Combining N-representability conditions on a budget: two C–H σ bonds and one lone pair of the molecule CC1=BO1

The molecule C₂H₃BO (SMILES CC1=BO1, with its heavy atoms numbered from the left). Bond lengths in Å: C1–H5, C1–H6 1.09. We keep 6 electrons in 8 localized RHF/6-31G* orbitals, and freeze the other 22. Filled in the mean field: 1 = σ(C1–H6), 2 = σ(C1–H5), 3 = sp(B). Empty: 4 = σ*(C1–H6), 5 = σ*(C1–H5), 6 = outer sp(B), 7 = outer σ(H5–C1–H6), 8 = outer σ′(H5–C1–H6). Outer orbitals lie beyond the valence shells.

H = Σ h_pq E_pq + ½ Σ (pq|rs)(E_pq E_rs − δ_qr E_ps), where E_pq = a_p†a_q + b_p†b_q, and a and b annihilate up and down electrons. Our bounds are for this finite model, defined by these rounded integrals, with h_pq = h_qp, (pq|rs) = (qp|rs) = (rs|pq) and all others zero. Repulsion integrals under 15 were replaced by their mean field. All energies are in millihartree.
h11 = −2497, h22 = −2487, h33 = −1390, h44 = −1626, h55 = −1618, h66 = −641, h77 = −1108, h88 = −1081, h12 = −142, h13 = 2, h14 = −170, h15 = −50, h17 = −185, h18 = 106, h23 = 3, h24 = −64, h25 = −171, h27 = 191, h28 = 101, h36 = 117, h45 = −1, h46 = 10, h47 = −63, h48 = 56, h56 = 7, h57 = 66, h58 = 54, h67 = 1, h68 = −7, h78 = 2
(11|11) = 677, (11|22) = 411, (11|33) = 147, (11|44) = 628, (11|55) = 415, (11|66) = 137, (11|77) = 451, (11|88) = 463, (22|22) = 680, (22|33) = 142, (22|44) = 415, (22|55) = 630, (22|66) = 133, (22|77) = 459, (22|88) = 459, (33|33) = 508, (33|44) = 144, (33|55) = 140, (33|66) = 466, (33|77) = 145, (33|88) = 139, (44|44) = 635, (44|55) = 418, (44|66) = 135, (44|77) = 436, (44|88) = 445, (55|55) = 635, (55|66) = 131, (55|77) = 443, (55|88) = 441, (66|66) = 458, (66|77) = 136, (66|88) = 131, (77|77) = 417, (77|88) = 384, (88|88) = 443
(12|12) = 18, (14|14) = 154, (15|15) = 20, (17|17) = 60, (18|18) = 53, (24|24) = 19, (25|25) = 154, (27|27) = 64, (28|28) = 50, (36|36) = 95, (45|45) = 19, (47|47) = 29, (48|48) = 29, (57|57) = 30, (58|58) = 28, (78|78) = 42
(11|12) = 23, (11|17) = 122, (11|18) = −106, (11|24) = 25, (11|25) = 94, (11|27) = −32, (11|47) = 23, (11|48) = 18, (11|78) = −69, (22|12) = 24, (22|14) = 93, (22|15) = 25, (22|17) = 31, (22|24) = 15, (22|27) = −128, (22|28) = −101, (22|57) = −21, (22|58) = 20, (22|78) = 70, (33|36) = −117, (44|12) = 17, (44|14) = −19, (44|17) = 99, (44|18) = −96, (44|24) = 18, (44|25) = 98, (44|27) = −38, (44|28) = −21, (44|47) = 18, (44|48) = 22, (44|78) = −57, (55|12) = 17, (55|14) = 97, (55|15) = 19, (55|17) = 37, (55|18) = −23, (55|25) = −18, (55|27) = −104, (55|28) = −92, (55|57) = −16, (55|58) = 23, (55|78) = 57, (66|36) = −109, (77|14) = 51, (77|17) = 46, (77|18) = −47, (77|25) = 49, (77|27) = −51, (77|28) = −48, (88|12) = 26, (88|14) = 17, (88|15) = 19, (88|17) = 59, (88|18) = −27, (88|24) = 19, (88|25) = 19, (88|27) = −58, (88|28) = −23
(12|15) = 17, (12|24) = 17, (12|45) = 15, (14|25) = 40, (14|27) = −21, (14|28) = −23, (14|47) = 22, (14|48) = −46, (14|78) = 23, (15|24) = 15, (15|45) = 17, (17|18) = −41, (17|25) = 20, (17|78) = −26, (18|25) = −24, (18|78) = 26, (24|45) = 17, (25|57) = −25, (25|58) = −45, (25|78) = −25, (27|28) = 41, (27|78) = −28, (28|78) = −24, (47|48) = −18, (57|58) = 18

What is the best lower bound on the energy E of the lowest singlet that we can find, if the conditions that we add to P, Q and G may cost 4000 in all? The variational 2-RDM (two-electron reduced density matrix) lower bound, or bootstrap, is a semidefinite program. Its unknowns are the one- and two-body moments (expectation values), and it minimizes ⟨H⟩ under conditions that the true state meets. The moments that it finds, the minimizer, need not be those of any state. They can be taken real, and averaged over spin rotations. We start with the sum rules ⟨N⟩ = 6, ⟨E_pq N⟩ = 6⟨E_pq⟩ and ⟨S²⟩ = 0, and with ⟨O†O⟩ ≥ 0 for every O that removes two electrons (the P condition), adds two (Q) or moves one (G).

For orbital 1, say, α1 = a1†a1, β1 = b1†b1, α1′ = 1 − α1, n1 = E11, m1 = 2 − n1, S1 is its spin, and s1 projects on single occupation. A configuration lists the number of electrons in each orbital. The upper bound comes from a truncated configuration-interaction (CI) trial state, here multireference CISD (up to two electrons moved from 22200000, 20202000 or 02220000), at −8165.774. Its main configurations, with their weights rounded down, are 22200000 97.4%, 20202000 0.75%, 02220000 0.74%, 22000200 0.45%, 11211000 0.12%, 20200020 0.05%. We build several such states with the help of full CI, which is affordable here, and pick one with a small error. Full CI also guides the search, by showing how much is left to gain. Numbers are computed in floating point unless they are called proved. Proved bounds are rounded outwards. Unproved energies and gains can be off by 1 in their last digit, as we round them so that they add up. Working uses the printed numbers, an expectation value given without working uses the unrounded moments, and a 0 may be a small number rounded.

P, Q and G give −8168.083, which leaves a gap of 2.309. We show a few of the moments, rounded, in units of 10⁻⁴. We mostly pick ones that differ a lot from the trial state's, or that a test below depends on.
moment | meaning | trial state | minimizer
m1m2 | holes in σ(C1–H6) times holes in σ(C1–H5) | 30 | 89
m1n5 | holes in σ(C1–H6) times electrons in σ*(C1–H5) | 26 | 73
m2m3 | holes in σ(C1–H5) times holes in sp(B) | 1 | 37
m2n4 | holes in σ(C1–H5) times electrons in σ*(C1–H6) | 25 | 74
m3n6 | holes in sp(B) times electrons in outer sp(B) | 185 | 190
E41² | a pair from σ(C1–H6) to σ*(C1–H6) | −1731 | −1795
E52² | a pair from σ(C1–H5) to σ*(C1–H5) | −1736 | −1799
Against the trial state, the minimizer changes the terms of H that move no electrons by +3.05. Among the others, it saves most on moving a pair from σ(C1–H6) to σ*(C1–H6) (−0.99), then a pair from σ(C1–H5) to σ*(C1–H5) (−0.98), then two electrons from σ(C1–H6) and σ(C1–H5) to σ*(C1–H6) and σ*(C1–H5) (−0.78).
With K = n4 + n5 + n6 + n7 + n8 electrons excited, ⟨K(K − 1)⟩/⟨K⟩ would be 1 for double excitations alone. It is 1.03 in the trial state and 1.48 in the minimizer, whose excitations come in larger bunches.

Erdahl's T1 condition is ⟨O†O + OO†⟩ ≥ 0 for any sum O of products of three annihilators. The three-body terms cancel. T2 is like T1, but for products of a creator followed by two annihilators. The negative eigenvalues of the whole T1 matrix, over spin orbitals, add up to −205 in those units, with most weight on products of the orbitals 124 (14%), 125 (14%), 245 (6%) and 145 (6%). Those of T2 add up to −1834, led by 5†25 (3%), 4†14 (3%), 1†12 (3%) and 2†12 (3%).

To find the numbered tests, we scan thousands of simple inequalities at the minimizer, and pick a few that it breaks, favouring short ones with a large estimated gain.

(1) X = α2′ + α6 − α3′ takes integer values, so X(X − 1) ≥ 0.
⟨½X(X − 1)⟩ = ⟨α3′ − α2′α3′ + α2′α6 − α3′α6⟩ = 52 − 9 + 1 − 47 = −3, which is impossible. The trial state gives 0.

(2) X = β2′ + α6 + β6 − α3′ − β3′ takes integer values, so X(X − 1) ≥ 0.
⟨½X(X − 1)⟩ = ⟨α3′ + β3′ − β2′α3′ − β2′β3′ + β2′α6 + β2′β6 + α3′β3′ − α3′α6 − β3′α6 − α3′β6 − β3′β6 + α6β6⟩ = 52 + 52 − 9 − 9 + 1 + 1 + 47 − 47 − 47 − 47 − 47 + 47 = −6, which is impossible. The trial state gives 0.

Braces limit O to some orbitals. Three sets in braces give the orbitals for each of O's three factors. We can ask that a few orbitals have a positive reduced density matrix, with only the electron numbers and spins that the other orbitals can complete. Its higher moments are new unknowns, shared with any other condition on those orbitals.
A condition's cost is its number of Lagrange multipliers: one for an equation or inequality, and r(r + 1)/2 for each spin block with r rows, which makes 6304 for P, Q and G. Its least eigenvalue is that of its matrix at the current minimizer, in the moments' units, with a row for each distinct product of operators. Its gain is the rise in the bound when we add it and solve again. A density matrix has a row for each allowed state. Higher moments are chosen to make the least eigenvalue as large as possible, even where kept conditions share them.
These are the candidates, each tried on its own. Some come from the tests. The others are of types drawn at random, with any orbitals picked from many choices for a large estimated gain, at this minimizer or at the one with another candidate added.
condition | cost | least eigenvalue | gain
(a) (2) alone | 1 | – | 0.009
(b) density matrix of {2,3,6} | 105 | −0.23 | 0.011
(c) T2 on {1,2,5} | 423 | −3.6 | 0.012
(d) T1 on {2,4,5,7,8} | 875 | −4.9 | 0.217
(e) T1 on {1,2,5,7,8} | 875 | −6.0 | 0.255
(f) T2 on {1,2,4,5}†{2,4,5}{1,2,4,5} | 2130 | −18 | 0.584
(g) T2 on {4,5,7,8} | 2380 | −4.0 | 0.115
(h) T1 on {1,2,7,8}{1,2,4,5,8}{1,4,5,7,8} | 2556 | −13 | 0.803

Do the gains add? We try some pairs.
conditions | cost | sum of their gains | gain together
(a) and (e) | 876 | 0.264 | 0.259
(a) and (f) | 2131 | 0.593 | 0.599
(b) and (d) | 980 | 0.228 | 0.223
(b) and (g) | 2485 | 0.126 | 0.127
(b) and (h) | 2661 | 0.814 | 0.853
(c) and (d) | 1298 | 0.229 | 0.223
(c) and (f) | 2553 | 0.596 | 0.584
(c) and (g) | 2803 | 0.127 | 0.127
(d) and (e) | 1750 | 0.472 | 0.255
(d) and (g) | 3255 | 0.332 | 0.272
(e) and (h) | 3431 | 1.058 | 0.803
(f) and (g) | 4510 | 0.699 | 0.776
Of these pairs, (e) and (h) overlap most, by 0.255. (f) and (g) help each other most, by 0.077.

These are all the combinations that fit the budget and leave no room for another candidate.
conditions | cost | sum of their gains | gain together
(a), (b), (c), (d) and (e) | 2279 | 0.504 | 0.265
(a), (b), (c), (d) and (f) | 3534 | 0.833 | 0.834
(a), (b), (c), (d) and (g) | 3784 | 0.364 | 0.291
(a), (b), (c), (d) and (h) | 3960 | 1.052 | 0.909
(a), (b), (c), (e) and (f) | 3534 | 0.871 | 0.894
(a), (b), (c), (e) and (g) | 3784 | 0.402 | 0.333
(a), (b), (c), (e) and (h) | 3960 | 1.090 | 0.909
(a), (b), (d), (e) and (f) | 3986 | 1.076 | 0.894
We keep (a), (b), (c), (d) and (h). Adding up the separate gains would have chosen (a), (b), (c), (e) and (h), and lost 0.000.

The gap is now 1.400. What is still wrong with the minimizer? The unit is now 10⁻⁵.
moment | meaning | trial state | minimizer
m1m2 | holes in σ(C1–H6) times holes in σ(C1–H5) | 297 | 913
m1n6 | holes in σ(C1–H6) times electrons in outer sp(B) | 14 | 249
m3n6 | holes in sp(B) times electrons in outer sp(B) | 1847 | 1894
S1·S3 | spin correlation of σ(C1–H6) and sp(B) | 0 | 20
E71² | a pair from σ(C1–H6) to outer σ(H5–C1–H6) | −4441 | −5557
Against the trial state, the minimizer changes the terms of H that move no electrons by +2.00. Among the others, it saves most on moving a pair from σ(C1–H6) to outer σ(H5–C1–H6) (−0.67), then two electrons from σ(C1–H6) and σ(C1–H5) to σ*(C1–H6) and σ*(C1–H5) (−0.55), then a pair from σ(C1–H5) to outer σ(H5–C1–H6) (−0.54).
⟨K(K − 1)⟩/⟨K⟩ is 1.31, against 1.03 in the trial state.

The negative eigenvalues of T1 add up to −570, led by 136 (60%), 236 (10%), 235 (3%) and 368 (3%). Those of T2 add up to −10816, led by 2†12 (4%), 1†12 (3%), 2†24 (3%) and 4†14 (3%).

(3) This tests a diagonal element of T1 on σ(C1–H6), sp(B) and outer sp(B), with u = b1a3a6, writing (u,v) for ⟨u†v + vu†⟩.
(u,u) = ⟨β1α3α6 + β1′α3′α6′⟩ = ⟨α6 + β1′α3′ − β1′α6 − α3′α6⟩ = 474 + 14 − 62 − 473 = −47, which is impossible. The trial state gives 0.

(4) W = S3·S8 − 3 S1·S3 vanishes unless sp(B) has an unpaired electron. If only orbital 8 has one too, W ≥ −¾, and if only 1 has, W ≥ −¾. If both have, W is −½ in the quartet and ½ ± ½√13 in the doublets. So, rounding down, W ≥ −(11/8) s3.
⟨(11/8) s3 + S3·S8 − 3 S1·S3⟩ = (11/8)(14) + (−18) − 3(20) ≈ −59, which is impossible. The trial state gives 0.2.

T2′ extends T2 by letting each of its two squares add its own single annihilators, on any of the same orbitals, to O.
Leaving out each addition in turn would lose 0.000, 0.060, 0.056, 0.000 and 0.681. So T1 on {2,4,5,7,8}, for one, could now be dropped. For comparison, P, Q and G would leave 1.258 with all of T1 at a cost of 15792, or 0.135 with all of T2′ at a cost of 164856.

For the conditions that we kept, the Lagrange multipliers write H as a constant plus terms with nonnegative expectation values (a sum-of-squares certificate, too long to print). Rounding them and the trial state, checking in exact arithmetic and rounding the result outwards proves −8167.174 ≤ E ≤ −8165.773.
Evaluating the certificate in the trial state shows where the remaining gap is, rounded so as to add up: 0.231 in P, 0.061 in Q, 0.592 in G, 0.005 in the density matrix of {2,3,6}, 0.081 in T2 on {1,2,5} and 0.430 in T1 on {1,2,7,8}{1,2,4,5,8}{1,4,5,7,8}. The other conditions have under 0.001 each. Full CI gives −8165.891, so 0.117 of the gap is the trial state's own error.